Order of two Bloch levels at k = (1/2, 1/2) in a centred rectangular lattice with plane group c2mm

A particle in the infinite continuum has H = −∇² + V, with

V = 2 C₁ + 1.5 C₂
C₁ = cos x cos y
C₂ = cos 2x

The coordinates are the phases bᵢ·r of the conventional cell's reciprocal basis, so ∇² = ∂x² + 0.75∂y², with energies in units of ħ²b₁²/2m. Reciprocal vectors G = (h, j) have integer entries with h + j even, and |G|² = h² + 0.75j².

At Bloch vector k = (1/2, 1/2), sector A is odd under (x, y) → (−x, −y). Sector B is even under (−x, −y). Bound their lowest levels, E_A and E_B, and Δ = E_B − E_A.

Bounds are rounded outwards (lower ones down, upper ones up). Percentages, and bounds on Δ for this V, come from the printed numbers.

Term by term V ≥ −(2×1 + 1.5×1) = −3.5, and subdividing the cell proves V ≥ v = −1.84.

Sector A has symmetrized waves of kinetic energy 0.4375, 1.9375, 2.4375, …, of which eight are needed.

function | kinetic energy t | mean square
f₁ = sin(x/2 + y/2) | 0.4375 | 1/2
f₂ = sin(x/2 − 3y/2) | 1.9375 | 1/2
f₃ = sin(3x/2 − y/2) | 2.4375 | 1/2
f₄ = sin(3x/2 + 3y/2) | 3.9375 | 1/2
f₅ = sin(x/2 + 5y/2) | 4.9375 | 1/2
f₆ = sin(5x/2 + y/2) | 6.4375 | 1/2
f₇ = sin(3x/2 − 5y/2) | 6.9375 | 1/2
f₈ = sin(5x/2 − 3y/2) | 7.9375 | 1/2

C₁f₁ = −(1/4) f₁ − (1/4) f₂ + (1/4) f₃ + (1/4) f₄
C₂f₁ = −(1/2) f₃ + (1/2) f₆
Vf₁ = −0.5 f₁ − 0.5 f₂ − 0.25 f₃ + 0.5 f₄ + 0.75 f₆
C₁f₂ = −(1/4) f₁ + (1/4) f₃ − (1/4) f₅ + (1/4) f₇
C₂f₂ = −(1/2) f₄ + (1/2) f₈
Vf₂ = −0.5 f₁ + 0.5 f₃ − 0.75 f₄ − 0.5 f₅ + 0.5 f₇ + 0.75 f₈

So f₁ has energy θ = 0.4375 − 0.5 = −0.0625, and squared couplings (after normalization) w₂ = 0.5² = 0.25, w₃ = 0.25² = 0.0625, w₄ = 0.5² = 0.25 and w₆ = 0.75² = 0.5625. Orthogonal to f₁ and f₂, H ≥ t + v ≥ 2.4375 − 1.84 = 0.5975. So E = −0.372 is a lower bound if the Schur complement of H − E on f₁ and f₂ is nonnegative. Each other function lowers that by at most the product of its couplings over t + v − E, which leaves 1/2 × [[a, b], [b, c]], with
a = 0.3095 − 0.0625/0.9695 − 0.25/2.4695 − 0.5625/4.9695 ≥ 0.0306
c = 2.3095 − 0.25/0.9695 − 0.5625/2.4695 − 0.25/3.4695 − 0.25/5.4695 − 0.5625/6.4695 ≥ 1.6191
|b| = |−0.5 + 0.125/0.9695 + 0.375/2.4695| ≤ 0.2193
As a > 0 and ac ≥ b², E_A ≥ −0.372. From above, f₁ + u f₂ has energy (−0.0625 − u + 1.9375 u²)/(1 + u²), and u = 0.24 gives E_A ≤ −0.180.

Sector B starts at t = 0.4375, 1.9375, 2.4375, …, of which seven are needed.

function | t | mean square
g₁ = cos(x/2 + y/2) | 0.4375 | 1/2
g₂ = cos(x/2 − 3y/2) | 1.9375 | 1/2
g₃ = cos(3x/2 − y/2) | 2.4375 | 1/2
g₄ = cos(3x/2 + 3y/2) | 3.9375 | 1/2
g₅ = cos(5x/2 + y/2) | 6.4375 | 1/2
g₆ = cos(5x/2 − 3y/2) | 7.9375 | 1/2
g₇ = cos(7x/2 − y/2) | 12.4375 | 1/2

C₁g₁ = (1/4) g₁ + (1/4) g₂ + (1/4) g₃ + (1/4) g₄
C₂g₁ = (1/2) g₃ + (1/2) g₅
Vg₁ = 0.5 g₁ + 0.5 g₂ + 1.25 g₃ + 0.5 g₄ + 0.75 g₅
C₁g₃ = (1/4) g₁ + (1/4) g₂ + (1/4) g₅ + (1/4) g₆
C₂g₃ = (1/2) g₁ + (1/2) g₇
Vg₃ = 1.25 g₁ + 0.5 g₂ + 0.5 g₅ + 0.5 g₆ + 0.75 g₇

Here θ = 0.4375 + 0.5 = 0.9375, and w₂ = 0.5² = 0.25, w₃ = 1.25² = 1.5625, w₄ = 0.5² = 0.25 and w₅ = 0.75² = 0.5625. Keeping g₁ and g₃, with E = −0.2 below 1.9375 − 1.84:
a = 1.1375 − 0.25/0.2975 − 0.25/2.2975 − 0.5625/4.7975 ≥ 0.071
c = 2.6375 − 0.25/0.2975 − 0.25/4.7975 − 0.25/6.2975 − 0.5625/10.7975 ≥ 1.653
|b| = |1.25 − 0.25/0.2975 − 0.375/4.7975| ≤ 0.332
As a > 0 and ac ≥ b², E_B ≥ −0.2. From above, g₁ + u g₃ has energy (0.9375 + 2.5 u + 2.4375 u²)/(1 + u²), and u = −0.57 gives E_B ≤ 0.23.

So far −0.02 ≤ Δ ≤ 0.602, which leaves the order open. Now let P project on a sector's n functions of least kinetic energy, listed above or not. Ritz's upper bound ignores the rest. Schur's lower bound keeps the couplings to them, but lowers V to −1.84 among them. Aronszajn's lowers W = V + 1.84 ≥ 0 to WP(PWP)⁻¹PW, and also bounds the second level, which Temple's inequality needs.

sector | n | Ritz (upper) | Schur | Aronszajn | Temple | (upper − best lower)/splitting | time
A | 1 | −0.06 | −0.65 | −0.52 | −2.63 | 108% | 3 ms
A | 3 | −0.18 | −0.37 | −0.34 | −0.73 | 38% | 3 ms
A | 7 | −0.2972 | −0.3034 | −0.3029 | −0.3260 | 1.3% | 3 ms
A | 16 | −0.30175 | −0.30209 | −0.30208 | −0.30551 | 0.077% | 3 ms
A | 36 | −0.30205684 | −0.30205703 | −0.30205703 | −0.30206127 | 4.5×10⁻⁵% | 4 ms
B | 1 | 0.94 | −0.74 | −0.30 | no bound | 291% | 3 ms
B | 3 | 0.21 | 0.06 | 0.08 | −0.34 | 30% | 3 ms
B | 7 | 0.147 | 0.117 | 0.120 | −0.047 | 6.3% | 3 ms
B | 16 | 0.12433 | 0.12417 | 0.12418 | 0.12179 | 0.035% | 3 ms
B | 36 | 0.12418932 | 0.12418922 | 0.12418922 | 0.12418616 | 2.3×10⁻⁵% | 4 ms

Hence 0.42624606 ≤ Δ ≤ 0.42624635, and A is lower. Among all the levels at this k (uncertified), E_A is band 1 and E_B is band 2.

First-order perturbation theory gives Δ = 1. Second order gives −0.0625 − 0.25/1.5 − 0.0625/2 − 0.25/3.5 − 0.5625/6 ≈ −0.426 for A, which is provably too low, by about 29% of |Δ|. For B it gives 0.9375 − 0.25/1.5 − 1.5625/2 − 0.25/3.5 − 0.5625/6 ≈ −0.176, which is provably too low, by about 70% of |Δ|.

With λV in place of V, the two unrounded second-order sums predict Δ ≈ λ − 0.75 λ².

λ | predicted | certified Δ
−1 | −1.75 | [−1.30, −1.29]
0.25 | 0.203 | [0.203, 0.204]
0.5 | 0.313 | [0.326, 0.327]
1 | 0.250 | [0.426, 0.427]
2 | −1.00 | [0.418, 0.419]
4 | −8.00 | [0.285, 0.286]